A ground-state bootstrap for a spin-½ chain with XYY, XZ and ZX terms

Each site n ∈ ℤ has a spin ½, with Pauli matrices Xₙ, Yₙ, Zₙ, and

H = Σₙ [XₙYₙ₊₁Yₙ₊₂ + 0.25 XₙZₙ₊₁ − ZₙXₙ₊₁].

Without a trial state, bound ⟨Zₙ⟩ and the energy per site, e, in every translation-invariant ground state.

Bounds are rounded outwards (lower ones down, upper ones up). Widths and percentages come from the printed bounds.

A ground state is stationary and no local operator A can lower its energy, so ⟨[H, A]⟩ = 0 and ⟨A†[H, A]⟩ ≥ 0. Here

[H, Xₙ] = 2i(0.25Xₙ₋₁Yₙ − YₙXₙ₊₁ − Xₙ₋₂Yₙ₋₁Zₙ − Xₙ₋₁ZₙYₙ₊₁),
[H, Yₙ] = 2i(−0.25Xₙ₋₁Xₙ − Zₙ₋₁Zₙ + XₙXₙ₊₁ + 0.25ZₙZₙ₊₁ + ZₙYₙ₊₁Yₙ₊₂),
[H, Zₙ] = 2i(Zₙ₋₁Yₙ − 0.25YₙZₙ₊₁ + Xₙ₋₂Yₙ₋₁Xₙ + Xₙ₋₁XₙYₙ₊₁ − YₙYₙ₊₁Yₙ₊₂).

A semidefinite program over locally translation-invariant density matrices on four spins gives only ⟨Zₙ⟩ ≥ −1. Each line adds one equation, or the real part of one inequality, rescaled and with its strings translated to the origin. It was picked for its gain and brevity, from up to 12 violated ones tried at that step. Its value at the previous optimum and the program's new bound follow.
- A = 2X₁ + X₁X₂ + iY₁X₂: ⟨6X₁ − 16Z₁ + 7X₁Z₂ − 36Z₁X₂ − 4X₁X₃ − 16X₁X₂Z₃ + 44X₁Y₂Y₃ + 4X₁Z₂X₃ + 8Z₁Z₂X₃ + 16X₁Y₂Y₃X₄⟩ ≤ −16 (was 16.00), and now ⟨Zₙ⟩ ≥ −0.805.
- A = Y₁: ⟨3X₁X₂ − 3Z₁Z₂ + 4Z₁Y₂Y₃⟩ = 0 (was −2.91), and now ⟨Zₙ⟩ ≥ −0.683.
- A = Y₁Z₂X₃: ⟨Z₁X₃ + 4Z₁X₂Z₃ + 4X₁X₃X₄ − X₁X₂Z₃X₄ − 4Y₁Z₂Y₃X₄ − 4Z₁Z₂Z₃X₄⟩ = 0 (was −2.41), and now ⟨Zₙ⟩ ≥ −0.642.
- A = Z₁Y₂: ⟨4Z₁ − 4X₁X₂ + 4Y₁Y₃ − 4Z₁X₂X₃ − 4Z₁Y₂Y₃ − Z₁Z₂Z₃ − 4X₁Y₂X₃Y₄ − 4Z₁Z₂Y₃Y₄⟩ = 0 (was −2.79), and now ⟨Zₙ⟩ ≥ −0.563.

Starting afresh from ⟨Zₙ⟩ ≤ 1:
- A = Y₁: ⟨3X₁X₂ − 3Z₁Z₂ + 4Z₁Y₂Y₃⟩ = 0 (was −3.00), and now ⟨Zₙ⟩ ≤ 0.776.
- A = X₁ − iY₁ − 2X₁X₂: ⟨6X₁ − 16Z₁ − 11X₁Z₂ + 4Y₁Y₂ + 44Z₁X₂ + 4X₁X₃ − 44X₁Y₂Y₃ + 4X₁Z₂X₃ − 16Y₁Z₂Y₃ + 16X₁Y₂Y₃X₄⟩ ≥ 16 (was −14.25), and now ⟨Zₙ⟩ ≤ 0.728.
- A = Y₁Z₂X₃: ⟨Z₁X₃ + 4Z₁X₂Z₃ + 4X₁X₃X₄ − X₁X₂Z₃X₄ − 4Y₁Z₂Y₃X₄ − 4Z₁Z₂Z₃X₄⟩ = 0 (was 2.48), and now ⟨Zₙ⟩ ≤ 0.688.
- A = Y₁X₂: ⟨4X₁ − 4X₁Z₃ − X₁X₂X₃ − 4Y₁Y₂X₃ − 4Z₁Z₂X₃⟩ = 0 (was −1.28), and now ⟨Zₙ⟩ ≤ 0.657.

Starting afresh from e ≤ 1.339:
- A = X₁ + iY₁X₂: ⟨X₁Z₂ − 8Z₁X₂ − X₁X₃ − 4X₁X₂Z₃ + 6X₁Y₂Y₃⟩ ≤ −4 (was 12.00), and now e ≤ 0.021.
- A = Z₂ + 3X₁Z₂: ⟨19X₁Z₂ + 24Y₁Y₂ − 4Z₁X₂ + 6X₁X₂Z₃ + 120X₁Y₂Y₃ + 24X₁X₂Y₃Y₄⟩ ≤ 0 (was 79.80), and now e ≤ −0.104.
- A = Y₁ − 2Y₂ − 2iZ₁Z₂: ⟨17X₁Z₂ − 12Y₁Y₂ − 38Z₁X₂ − 12Z₁Z₃ + 26X₁Y₂Y₃ − 16Z₁Y₃Y₄⟩ ≤ −18 (was 8.56), and now e ≤ −0.134.

The state may be averaged over complex conjugation and over the Pauli strings that commute with H, which settles many equations. With the remaining ones that fit the window (for single strings A within it), and the inequalities of all A on k adjacent spins, the bounds are as follows. Widths are those of e, relative to the estimate |e| ≈ 1.12265 from the trial state below.

spins | k | equations | ⟨Zₙ⟩ | e | width / |e| | time
3 | 1 | 2 | −0.869 to 0.775 | −1.724 to 0.001 | 154% | 0.04 s
4 | 2 | 8 | −0.460 to 0.550 | −1.335 to −0.418 | 82% | 0.1 s
5 | 3 | 32 | −0.319 to 0.401 | −1.1789 to −0.785 | 35% | 1 s
6 | 3 | 129 | −0.284 to 0.390 | −1.161 to −0.800 | 32% | 20 s

A matrix-product state of bond dimension 32 has ⟨Zₙ⟩ = 0.1474 and proves e ≤ −1.12265. On five spins:

conditions | ⟨Zₙ⟩
equations only | −0.535 to 0.591
equations, k = 1 | −0.530 to 0.585
equations, k = 2 | −0.402 to 0.471
equations, k = 3 | −0.319 to 0.401
e ≤ −1.12265 only | −0.201 to 0.332
equations, k = 3, e ≤ −1.12265 | −0.101 to 0.286

The interval from commutators, of width 0.720, is 1.4 times wider than the one from the trial energy, of width 0.533. On five spins positivity alone gives e ≥ −1.2021, and commutators raise that to −1.1789, closing about 29% of its gap to −1.12265. Without a trial state, the best bounds are −0.284 ≤ ⟨Zₙ⟩ ≤ 0.390 and −1.161 ≤ e ≤ −0.800. They come from the first table's row for six spins. The programs' certificates are not printed.